Raising a lower bound one Pauli string at a time: 8 electrons in 7 orbitals of maleimide with its N–H10 bond stretched to 1.20 Å

Maleimide (C₄H₃NO₂, SMILES O=C1C=CC(=O)N1, with its heavy atoms numbered from the left), with its N–H10 bond stretched from 1.01 to 1.20 Å. We keep 8 electrons in 7 localized RHF/6-31G orbitals, and freeze the other 42. Filled in the mean field: 1 = σ(N–H10), 2 = π(O1–C2), 3 = π(C5–O6), 4 = p(N). Empty: 5 = π*(O1–C2), 6 = π*(C5–O6), 7 = σ*(N–H10).

We keep only the states in which each of the orbital pairs (1, 7), (2, 5) and (3, 6) holds one up and one down electron. Orbital 4 stays full. Each electron is then a qubit, which is 0 in the first orbital of its pair and 1 in the second. Qubits 1, 2 and 3 are the pairs' up electrons, and 4, 5 and 6 their down electrons. Leaving out states can only raise the energy, so a lower bound for these qubits is not one for the whole active space. In Pauli strings, with rounded coefficients in millihartree and without its constant or any very small terms, H is defined as the average of this sum and its image under the exchange of qubits 1 ↔ 4, 2 ↔ 5 and 3 ↔ 6:
24 X1 − 734 Z1 − 122 X2 − 485 Z2 + 122 X3 − 485 Z3 − 27 X1X2 − 22 X1Z2 − 4 Z1X2 − 3 Z1Z2 + 27 X1X3 − 22 X1Z3 + 4 Z1X3 − 3 Z1Z3 + 169 X1X4 + 73 X1Z4 + 21 Z1Z4 − 28 X1X5 − 26 X1Z5 − 5 Z1X5 − 4 Z1Z5 + 28 X1X6 − 26 X1Z6 + 5 Z1X6 − 4 Z1Z6 − 14 X2X3 + 8 X2Z3 − 8 Z2X3 + 6 Z2Z3 + 146 X2X5 + 116 X2Z5 + 29 Z2Z5 − 10 X2X6 + 7 X2Z6 − 7 Z2X6 + 6 Z2Z6 + 146 X3X6 − 116 X3Z6 + 29 Z3Z6

E₀ is the lowest eigenvalue of this H. Its energy is linear in the moments, the expectation values of Pauli strings. As H is real, we can take the state to be real, so that strings with an odd number of Y's have moment zero. We also average the state over the exchange, so that a string and its image have the same moment. Minimizing ⟨H⟩ over all values of the moments that meet a chosen set of necessary conditions is a semidefinite program, and gives a lower bound (the moment or sum-of-squares hierarchy, or bootstrap).

The conditions that we impose are:
- Box bounds: every moment is within ±1.
- The square O†O has ⟨O†O⟩ ≥ 0 for every real combination O of the operators in a chosen basis, so that their moment matrix ⟨A†B⟩ is positive semidefinite. The basis can hold 1 and any string on one or two qubits, times i if it has an odd number of Y's. Products follow from X² = Y² = Z² = 1, XY = iZ, YZ = iX and ZX = iY. A moment enters the program when it first appears in H or in a condition, so a larger basis can bring new unknowns. So we test a candidate on the known part of its matrix, leaving out the operators whose products with it are new moments.

This H is small enough to diagonalize, so we do that first. To make a trial state, we take the main kets of the exact lowest state, and optimize and round their amplitudes. This trial state, which we don't normalize, gives an upper bound. Its kets give the qubits in order, with Z = 1 on 0 and Z = −1 on 1.
ψ = 500|000000⟩ − 78|010010⟩ − 78|001001⟩ − 56|100100⟩ − 15|010000⟩ + 15|001000⟩ − 15|000010⟩ + 15|000001⟩ + 11|011011⟩ + 9|110110⟩ + 9|101101⟩ − 6|100000⟩ − 6|000100⟩ + 4|110000⟩ − 4|101000⟩ + 4|010100⟩ − 4|001100⟩ + 4|100010⟩ + 4|000110⟩ − 4|100001⟩ − 4|000101⟩ + 3|011000⟩ + 3|110010⟩ + 3|010110⟩ + 3|101001⟩ + 3|001101⟩ + 3|000011⟩ + 2|110100⟩ − 2|101100⟩ + 2|100110⟩ − 2|100101⟩ − |111111⟩
Its energy is U ≈ −1692.312, and its correlation energy, counted from its first ket, is 65. By the gap we mean U minus the lower bound, and by a gain or loss a rise or fall of the lower bound. We also use E₀ to judge our progress and decide when to stop.

We start with these operators in the basis:
Basis: 1, X1, Z1, X2, Z2, X3, Z3, X4, Z4, X5, Z5, X6, Z6
The bound is then −2108.

At each step we look for single operators or small groups that would rule out the current minimizer, and shortlist them, mainly by cheap estimates that use ψ. We try each candidate by solving again, and keep the one that raises the bound most per operator. Those that we show or work through are picked afterwards: the winner, and a sample that favours large gains and violations. Choices are made before rounding, and ties or very near ties are broken arbitrarily. Gains, losses and computed bounds follow from the rounded gaps, so a very small gain or loss shows as zero. Moments, matrix entries, weights and other diagnostics are each rounded from unrounded values, so they can disagree in the last digits, or show as zero when small. Numbers are computed in floating point unless they are called proved. Proved bounds are rounded outwards, and the windows between them come from the printed numbers, as do percentages. By the minimizer we mean the optimal moments, taken near their analytic centre if they aren't unique.

The dual solution is a certificate: it writes ⟨H⟩ as the bound plus nonnegative terms, such as weighted squares. A term's slack is its value in ψ, so the slacks add up to the gap and show where the bound, or ψ, falls short. In a tight certificate, an operator's square can therefore have a large weight only if the operator nearly annihilates ψ. A certificate's split into squares isn't unique, so squares that we quote in different places can come from different splits. If a square averages to −v at the minimizer, forcing it up to zero should raise the bound by about kv²/2, where k is its stiffness. A new operator often gains more than that, since it allows other squares too. One extra solve gives the stiffness of every square: 1/k = gᵀ(∇²Φ)⁻¹g, where g is the gradient of that average with respect to the independent moments, and Φ = −μ Σ log det is the interior-point solver's barrier, summed over the blocks and scalar inequalities, at the central path's point with μ = gap/200. These estimates can be a poor guide, so we leave them out of a step's table, or its set of worked examples, if that has an estimate far above the gap.

Step 1. The gap is 416. We try 29 candidates, and show 8.
Terms with most slack, taking at most one from each block: the square of X1 + X4 − 0.3 X2 + 0.3 X3 + … with weight 76 has 137.
The off-diagonal moments that lower the minimizer's energy most, relative to ψ, are ⟨X1X4⟩ = −0.99 (−0.22 in ψ; coefficient 169 in ⟨H⟩, counting every term with this moment), ⟨X2X5⟩ = −0.97 (−0.30 in ψ; coefficient 146 in ⟨H⟩), ⟨X3X6⟩ = −0.97 (−0.30 in ψ; coefficient 146 in ⟨H⟩) and ⟨X2Z5⟩ = −0.24 (−0.07 in ψ; coefficient 116 in ⟨H⟩).
add | lowest eigenvector of the enlarged matrix | eigenvalue −v | eigenvector's square in ψ | k | kv²/2 | gain
iY6 | 0.8 X6 + 0.5 iY6 + 0.2 X3 + 0.2 X2 + … | −0.51 | 0.18 | 76 | 10 | 126
iY1Z3 | 0.7 X1 + 0.5 iY1Z3 + 0.5 X4 + 0.1 X6 + … | −0.42 | 0.19 | 1500 | 132 | 115
X1X4 | 0.5 X1X4 − 0.3 Z1 − 0.3 Z4 + 0.7 + … | −0.48 | 0.14 | 9900 | 1140 | 145
iX1Y4 | 0.8 Z4 + 0.5 iX1Y4 − 0.1 Z5 − 0.1 + … | −0.55 | 0.14 | 6000 | 908 | 144
X1Z4 | 0.7 X1 − 0.5 X1Z4 + 0.5 X4 − 0.07 + … | −0.41 | 0.15 | 11000 | 925 | 146
iY1X4 | 0.8 Z1 + 0.5 iY1X4 − 0.1 Z2 − 0.1 + … | −0.55 | 0.14 | 6000 | 908 | 144
Z1X4 | 0.7 X4 − 0.5 Z1X4 + 0.5 X1 − 0.07 + … | −0.41 | 0.15 | 11000 | 925 | 146
iY1Z6 | 0.7 X1 + 0.5 iY1Z6 + 0.5 X4 − 0.1 X3 + … | −0.42 | 0.20 | 1400 | 123 | 115
We keep X1Z4. To see why X1Z4 and X1 go together, note that X1Z4|000000⟩ = X1|000000⟩. So this ket of ψ is annihilated by X1Z4 − X1. Its square averages to 0.051 in ψ, against 1.0 for X1Z4 alone. The new certificate has X1Z4 in the square of X1 − 0.99 X1Z4 + 0.25 X4 − 0.03 Z4 + …, with weight 325, and its cross terms with X1Z4 supply 19 of the coefficient 24 of ⟨X1⟩ in ⟨H⟩.

Step 2. The gap is 269.7. We try 29 candidates, and show 7.
Terms with most slack: the square of X2 − X3 + X5 − 1.16 + … with weight 38 has 114.
Off the diagonal, the energy is lowered most by ⟨X2X5⟩ = −0.97 (−0.30 in ψ; coefficient 146 in ⟨H⟩), ⟨X3X6⟩ = −0.97 (−0.30 in ψ; coefficient 146 in ⟨H⟩), ⟨X2Z5⟩ = −0.24 (−0.07 in ψ; coefficient 116 in ⟨H⟩) and ⟨X3Z6⟩ = 0.24 (0.07 in ψ; coefficient −116 in ⟨H⟩).
The minimizer has ⟨X3X6⟩ = −0.97 (−0.30 in ψ; coefficient 146 in ⟨H⟩) and ⟨Z2Z6⟩ = 1.00. For O = Z6 − 0.7 Z2 + 0.7 iX3Y6,
⟨O†O⟩ = 1.98 − 1.4⟨Z2Z6⟩ + 1.4⟨X3X6⟩ = 1.98 − 1.40 − 1.36 = −0.78, against 0.29 in ψ.
Adding iX3Y6 would bring in the new moment ⟨Y3Y6⟩, and give the enlarged matrix the lowest eigenvalue −0.54, whose eigenvector's square has stiffness 3900, which suggests a gain of 569, except that a gain can't exceed the gap. It gains 100.0.
Other candidates:
add | eigenvector | −v | in ψ | k | kv²/2 | gain
iY2 | 0.8 X2 + 0.5 iY2 + 0.2 X5 + 0.2 X6 + … | −0.51 | 0.17 | 67 | 8.7 | 124.5
iX1Y4 | 0.6 Z4 + 0.5 X1Z4 − 0.5 X1 + 0.2 iX1Y4 + … | −0.042 | 0.026 | 1400 | 1.2 | 1.4
iX2Y5 | 0.8 Z5 + 0.5 iX2Y5 − 0.2 X5 − 0.1 Z6 + … | −0.54 | 0.10 | 3900 | 569 | 100.0
Z2X5 | 0.7 X5 − 0.5 Z2X5 + 0.5 X2 − 0.1 + … | −0.40 | 0.11 | 7600 | 608 | 103.9
Z3X6 | 0.7 X6 − 0.5 Z3X6 + 0.5 X3 + 0.1 + … | −0.40 | 0.11 | 7600 | 608 | 103.9
iY5Z6 | 0.7 X5 + 0.5 iY5Z6 + 0.3 X2 + 0.3 X3 + … | −0.48 | 0.18 | 180 | 21 | 101.4
We keep iY2. Note that iY2|000000⟩ = −X2|000000⟩. So this ket of ψ is annihilated by iY2 + X2. Its square averages to 0.10 in ψ, against 1.0 for iY2 alone. The new certificate has iY2 in the square of X2 + 0.93 iY2 + 0.37 X5 − 0.33 + …, with weight 197.

In tables, O combines the new operators, and perhaps some already in the basis, so that its square has a negative average at the minimizer.

Step 3. The gap is 145.2. We try 29 candidates, and show 6.
Terms with most slack: the square of X3 + X6 − 0.42 Z3 + 0.62 + … with weight 73 has 110.
Off the diagonal, the energy is lowered most by ⟨X3X6⟩ = −0.97 (−0.30 in ψ; coefficient 146 in ⟨H⟩), ⟨X1X6⟩ = −0.77 (−0.01 in ψ; coefficient 28 in ⟨H⟩) and ⟨X3Z6⟩ = 0.25 (0.07 in ψ; coefficient −116 in ⟨H⟩).
The minimizer has ⟨X1Z5⟩ = 0.26 (−0.02 in ψ; coefficient −26 in ⟨H⟩), ⟨X1⟩ = −0.12, ⟨Z1⟩ = 0.97 and ⟨Z2⟩ = 0.92. For O = iY2X4 + 0.9 X2 + 0.8 iY2 − 0.8 Y2Y4,
⟨O†O⟩ = 3.09 − 1.8⟨X1Z5⟩ + 1.6⟨X1⟩ − 1.6⟨Z1⟩ − 1.44⟨Z2⟩ = 3.09 − 0.47 − 0.19 − 1.55 − 1.32 = −0.44, against 0.16 in ψ.
Adding iY2X4 and Y2Y4 would bring in 9 new moments, and give eigenvalue −0.15 and stiffness 140, so we expect 1.6. They gain 1.0, and separately they gain 1.0 and 0.0.
Other candidates:
add | O | ⟨O†O⟩ | in ψ | gain
iY3 | X3 + 0.7 iY3 + 0.7 X6 | −0.76 | 0.23 | 122.4
iY6 | X6 + 0.7 X3 + 0.7 iY6 | −0.76 | 0.23 | 122.4
X2X4, Y2Y4 | iY2 + X2X4 + 0.9 X2 + 0.8 Y2Y4 | −0.43 | 0.25 | 0.5
iX3Y6 | Z6 + 0.7 iX3Y6 − 0.7 | −0.76 | 0.23 | 100.0
iY3X6 | Z3 + 0.7 iY3X6 − 0.7 | −0.76 | 0.23 | 100.0
We keep iY3. Note that iY3|000000⟩ = −X3|000000⟩. So this ket of ψ is annihilated by iY3 + X3. Its square averages to 0.10 in ψ, against 1.0 for iY3 alone. The new certificate has iY3 in the square of X3 + 0.93 iY3 + 0.37 X6 + 0.35 + …, with weight 196.

Step 4. The gap is 22.83. We try 29 candidates, and show 9.
(a) The minimizer has ⟨X1Z6⟩ = 0.28 (−0.02 in ψ; coefficient −26 in ⟨H⟩), ⟨X1⟩ = −0.11, ⟨Z1⟩ = 0.97 and ⟨Z1Z6⟩ = 0.94. For O = X1 + 0.9 iY1 − 0.9 Z6 + 0.8 Z1,
⟨O†O⟩ = 3.26 − 1.8⟨Z1⟩ − 1.8⟨X1Z6⟩ + 1.44⟨X1⟩ − 1.44⟨Z1Z6⟩ = 3.26 − 1.75 − 0.50 − 0.16 − 1.35 = −0.50, against 0.17 in ψ.
Adding iY1 would bring in the new moments ⟨Y1Y2⟩ and ⟨Y1Y3⟩, and give eigenvalue −0.27 and stiffness 240, so we expect 8.7. It gains 11.92.
(b) The minimizer has ⟨Z2Z3⟩ = 1.00 (0.90 in ψ) and ⟨X2X5⟩ = −0.38 (−0.30 in ψ; coefficient 146 in ⟨H⟩). For O = Z5 − 0.9 Z6 + 0.4 iX2Y5,
⟨O†O⟩ = 1.97 − 1.8⟨Z2Z3⟩ + 0.8⟨X2X5⟩ = 1.970 − 1.800 − 0.304 = −0.134, against 0.10 in ψ.
Adding iX2Y5 would bring in the new moments ⟨Y2Y5⟩ and ⟨X2Y3Y5⟩, and give eigenvalue −0.10 and stiffness 400, so we expect 2.0. It gains 3.01.
Gains from other candidates: iY4 → 9.82; iY1Z4 → 7.78; X1Z5 → 1.55; X1Z6 → 1.55; X3X4 and iY3X4 → 1.51; iZ3Y4 → 5.76; iY4Z5 → 5.38.
We keep iY1. Note that iY1|000000⟩ = −X1|000000⟩. So this ket of ψ is annihilated by iY1 + X1. Its square averages to 0.051 in ψ, against 1.0 for iY1 alone. The new certificate has iY1 in the square of X1 + 0.92 iY1 + 0.22 X4 + 0.09 Z4 + …, with weight 370.

Step 5. The gap is 10.91. We try 29 candidates, and show 6.
Off the diagonal, the energy is lowered most by ⟨X2X5⟩ = −0.36 (−0.30 in ψ; coefficient 146 in ⟨H⟩), ⟨X3X6⟩ = −0.36 (−0.30 in ψ; coefficient 146 in ⟨H⟩), ⟨X2⟩ = −0.026 (−0.048 in ψ; coefficient −122 in ⟨H⟩) and ⟨X3⟩ = 0.026 (0.048 in ψ; coefficient 122 in ⟨H⟩).
The minimizer has ⟨Z2Z5⟩ = 0.73 (1.00 in ψ) and ⟨Z2⟩ = 0.931. For O = Z2 + Z5 − Z2Z5 − 1,
⟨O†O⟩ = 4 + 4⟨Z2Z5⟩ − 8⟨Z2⟩ = 4.00 + 2.92 − 7.45 = −0.53, against 0.38 in ψ.
Adding Z2Z5 would bring in 5 new moments, and give eigenvalue −0.13 and stiffness 700, so we expect 5.9. It gains 1.89.
Other candidates:
add | eigenvector | −v | in ψ | k | kv²/2 | gain
iY6 | 0.5 X6 + 0.5 X1Z4 − 0.5 X1 + 0.5 iY6 + … | −0.0092 | 0.0021 | 530 | 0.02 | 0.01
iY2Z3 | 0.8 X2 + 0.6 iY2Z3 + 0.3 X5 + 0.2 iY2 + … | −0.072 | 0.032 | 17 | 0.04 | 0.03
X2X5 | 0.4 Z2 + 0.4 Z5 − 0.3 X2X5 − 0.8 + … | −0.079 | 0.0051 | 2600 | 8.1 | 5.04
X3X6 | 0.4 Z3 + 0.4 Z6 − 0.3 X3X6 − 0.8 + … | −0.079 | 0.0051 | 2600 | 8.1 | 5.04
Z3Z6 | 0.5 Z3 + 0.5 Z6 − 0.5 Z3Z6 − 0.5 + … | −0.13 | 0.094 | 700 | 5.9 | 1.89
We keep X2X5. The new certificate has X2X5 in the square of X2 + iY2 − 0.32 X2X5 − 1.03 + …, with weight 51, and its cross terms with X2X5 supply 33 of the coefficient 146 of ⟨X2X5⟩ in ⟨H⟩.

Step 6. The gap is 5.87. We try 30 candidates, and show 8.
Terms with most slack: the square of X3 + 0.94 iY3 + 0.36 X6 + 0.58 + … with weight 135 has 5.0.
add | eigenvector | −v | in ψ | k | kv²/2 | gain
Z1X5, Z2X5, Z4X5 | 0.5 iY2 + 0.5 Z2X5 + 0.4 X2 − 0.3 Z4X5 + … | −0.14 | 0.030 | 24 | 0.24 | 0.23
Z1Z5 | 0.6 Z1Z5 + 0.2 Z1 − 0.2 X2X5 − 0.8 + … | −0.048 | 0.032 | 120 | 0.14 | 0.20
iX2Y5 | 0.5 X2X5 + 0.5 iX2Y5 − 0.4 Z1 − 0.4 Z4 + … | −0.17 | 0.052 | 20 | 0.29 | 0.28
iY2X5 | 0.5 X2X5 + 0.5 iY2X5 − 0.4 Z4 − 0.4 Z1 + … | −0.17 | 0.052 | 20 | 0.29 | 0.27
X3X6 | 0.4 Z3 + 0.4 Z6 − 0.3 X3X6 − 0.8 + … | −0.078 | 0.0050 | 2400 | 7.3 | 4.72
iX3Y6 | 0.6 Z6 − 0.4 Z1 − 0.4 Z5 + 0.2 iX3Y6 + … | −0.018 | 0.010 | 290 | 0.05 | 0.14
X3Z6 | 0.8 X3 + 0.4 iY3 − 0.4 X3Z6 + 0.3 X6 + … | −0.078 | 0.0051 | 2500 | 7.6 | 4.69
iZ4Y5 | 0.7 X5 + 0.6 iZ4Y5 − 0.2 X1Z4 + 0.2 X2 + … | −0.045 | 0.021 | 160 | 0.16 | 0.13
We keep X3X6.

Step 7. The gap is 1.147. We try 29 candidates, and show 10.
Terms with most slack: the square of iY1 + X1 + 0.22 X4 + 0.46 + … with weight 19 has 0.86.
add | eigenvector | −v | in ψ | k | kv²/2 | gain
iY1X4 | 0.8 Z1 − 0.2 X2X5 − 0.2 X3X6 + 0.2 iY1X4 + … | −0.029 | 0.27 | 400 | 0.17 | 0.060
iZ2Y3 | 0.8 iY3 + 0.5 X3 − 0.3 iZ2Y3 + 0.2 X6 + … | −0.019 | 0.0082 | 6400 | 1.2 | 0.511
Z2Z3 | 0.6 Z2Z3 − 0.4 X2X5 − 0.4 X3X6 − 0.4 Z2 + … | −0.26 | 0.26 | 21 | 0.71 | 0.498
iX2Y5 | 0.7 X2X5 + 0.5 iX2Y5 + 0.4 X3X6 + 0.2 Z5 + … | −0.38 | 0.28 | 19 | 1.4 | 0.593
iY2X5 | 0.7 X2X5 + 0.5 iY2X5 + 0.4 X3X6 + 0.2 Z2 + … | −0.38 | 0.28 | 19 | 1.4 | 0.581
iZ2Y5 | 0.5 X5 + 0.5 iZ2Y5 + 0.3 X2X5 + 0.3 X3X6 + … | −0.023 | 0.27 | 310 | 0.082 | 0.162
iY3Z5 | 0.8 iY3 + 0.5 X3 − 0.3 iY3Z5 + 0.2 X6 + … | −0.020 | 0.0084 | 6300 | 1.3 | 0.505
iX3Y6 | 0.7 X3X6 + 0.5 iX3Y6 + 0.4 X2X5 + 0.2 Z6 + … | −0.38 | 0.28 | 19 | 1.4 | 0.593
iY3X6 | 0.7 X3X6 + 0.5 iY3X6 + 0.4 X2X5 + 0.2 Z3 + … | −0.38 | 0.28 | 19 | 1.4 | 0.581
Z5Z6 | 0.6 Z5Z6 − 0.4 X2X5 − 0.4 X3X6 − 0.4 Z5 + … | −0.26 | 0.26 | 21 | 0.71 | 0.498
We keep iX2Y5. Note that iX2Y5|000000⟩ = −X2X5|000000⟩. So this ket of ψ is annihilated by iX2Y5 + X2X5. Its square averages to 0.10 in ψ, against 1.0 for iX2Y5 alone. The new certificate has iX2Y5 in the square of X2 + 0.93 iY2 + 0.53 Z5 + 0.44 iX2Y5 + 0.31 X2X5 + …, with weight 92, and its cross terms with iX2Y5 supply 43 of the coefficient 146 of ⟨X2X5⟩ in ⟨H⟩.

Step 8. The gap is 0.554. We try 29 candidates, and show 12.
Terms with most slack: the square of X1 + 0.97 iY1 + 0.22 X4 + 0.14 X3 + … with weight 152 has 0.30.
(a) The minimizer has ⟨Z1Z6⟩ = 0.995 (0.93 in ψ) and ⟨X3X6⟩ = −0.30. For O = Z1Z6 − 0.3 X3X6 − 1,
⟨O†O⟩ = 2.09 − 2⟨Z1Z6⟩ + 0.6⟨X3X6⟩ = 2.090 − 1.990 − 0.180 = −0.080, against 0.056 in ψ.
Adding Z1Z6 would bring in 8 new moments. It gains 0.215.
(b) The minimizer has ⟨Z1X3X6⟩ = −0.08 (−0.29 in ψ; coefficient 0 in ⟨H⟩) and ⟨Z3⟩ = 0.95. For O = Z6 − 0.9 Z1 + 0.8 iX3Y6 + 0.7 X3X6,
⟨O†O⟩ = 2.94 − 1.8⟨Z1Z6⟩ + 1.6⟨X3X6⟩ − 1.26⟨Z1X3X6⟩ − 1.12⟨Z3⟩ = 2.94 − 1.79 − 0.48 + 0.10 − 1.06 = −0.29, against 0.10 in ψ.
Adding iX3Y6 would bring in 4 new moments. It gains 0.283.
Gains from other candidates: iY4 and Z3X4 → 0.258; iY1Z3 → 0.240; iZ1Y3 → 0.240; iY1Z6 → 0.223; Z1X6 → 0.244; iZ1Y6, X3Z4 and iZ4Y6 → 0.229; iZ1Y6, X3Z6 and iZ4Y6 → 0.245; iY3X6 → 0.274; Z4X6 → 0.244; iZ4Y6 → 0.141.
We keep iX3Y6.

Step 9. The gap is 0.271. We try 29 candidates, and show 10.
Terms with most slack: the square of X2 − X3 + 0.91 iY2 − 0.91 iY3 + … with weight 59 has 0.09.
add | eigenvector | −v | in ψ | k | kv²/2 | gain
iY5 | 0.5 iY5 + 0.5 X5 − 0.5 X1Z4 + 0.5 X1 + … | −0.012 | 0.0008 | 150 | 0.011 | 0.038
iY6 | 0.5 iY6 + 0.5 X6 + 0.5 X1Z4 − 0.5 X1 + … | −0.012 | 0.0008 | 150 | 0.011 | 0.038
iY1X4 | 0.8 Z1 − 0.3 Z5 − 0.3 Z6 + 0.2 iY1X4 + … | −0.0053 | 0.0010 | 1600 | 0.022 | 0.015
Z1X4 | 0.5 Z1X4 − 0.5 X4 − 0.4 X2 + 0.4 X3 + … | −0.017 | 0.0008 | 1000 | 0.14 | 0.042
Z1X6 | 0.7 X1Z4 + 0.4 iY1 − 0.4 X1 − 0.3 Z1X6 + … | −0.0067 | 0.0046 | 160 | 0.004 | 0.010
iZ2Y5 | 0.5 X1Z4 − 0.5 X1 − 0.5 iZ2Y5 − 0.5 X5 + … | −0.013 | 0.0009 | 140 | 0.012 | 0.037
iY3Z4 | 0.7 X3 + 0.6 iY3 + 0.2 X6 + 0.09 iY3Z4 + … | −0.00034 | 0.00069 | 64000 | 0.004 | 0.008
iY3Z6 | 0.5 X1 + 0.5 iY3Z6 − 0.5 X1Z4 − 0.3 iY3 + … | −0.0039 | 0.00090 | 1200 | 0.009 | 0.009
Z4X5 | 0.6 X1 − 0.6 X1Z4 − 0.4 Z4X5 + 0.4 X5 + … | −0.017 | 0.0066 | 40 | 0.006 | 0.009
iZ4Y5 | 0.6 X1 − 0.6 X1Z4 + 0.3 X5 + 0.3 iZ4Y5 + … | −0.0073 | 0.0046 | 240 | 0.006 | 0.009
We keep Z1X4. The new certificate has Z1X4 in the square of iY1 + 0.98 X1 + 0.23 Z1X4 + 0.09 + …, with weight 290, and its cross terms with Z1X4 supply 134 of the coefficient 169 of ⟨X1X4⟩ in ⟨H⟩.

With 9 operators added, the bound is −1692.541 and the gap is 0.229. We stop here, because little is left to gain in this way.

Putting every allowed operator into the basis would leave a gap of 0.111.

To see which of the first 8 choices still matter, we take each out of the final basis in turn:
operators | gain when added | loss if removed now
X1Z4 | 146 | 2.028
iY2 | 124.5 | 13.93
iY3 | 122.4 | 13.93
iY1 | 11.92 | 5.57
X2X5 | 5.04 | 5.18
X3X6 | 4.72 | 5.18
iX2Y5 | 0.593 | 0.290
iX3Y6 | 0.283 | 0.290

The sum-of-squares certificate for the conditions that we chose, rounded to rational numbers and verified in exact arithmetic, proves E₀ ≥ −1692.542. These are some of its main squares:
weight | operator | slack
368 | X1 + 0.97 iY1 + 0.18 Z1X4 + 0.11 + … | 0.035
170 | X3 + 0.95 iY3 − 0.41 Z6 + 0.47 + … | 0.047
169 | X2 + 0.95 iY2 + 0.41 Z5 − 0.46 + … | 0.046
14 | X2X5 − 0.73 Z2 + 0.7 iX2Y5 + 1.07 + … | 0.035
14 | X3X6 − 0.73 Z3 + 0.7 iX3Y6 + 1.07 + … | 0.035
3.8 | Z1X4 + 0.98 iY1 − 0.97 X4 + 0.76 X1Z4 + … | 0.013

With the trial state, we have proved −1692.542 ≤ E₀ ≤ −1692.312, a window of 0.230, or 0.35% of ψ's correlation energy. Our earlier diagonalization gave E₀ ≈ −1692.424, so the lower bound is off by 0.118 and the upper by 0.112.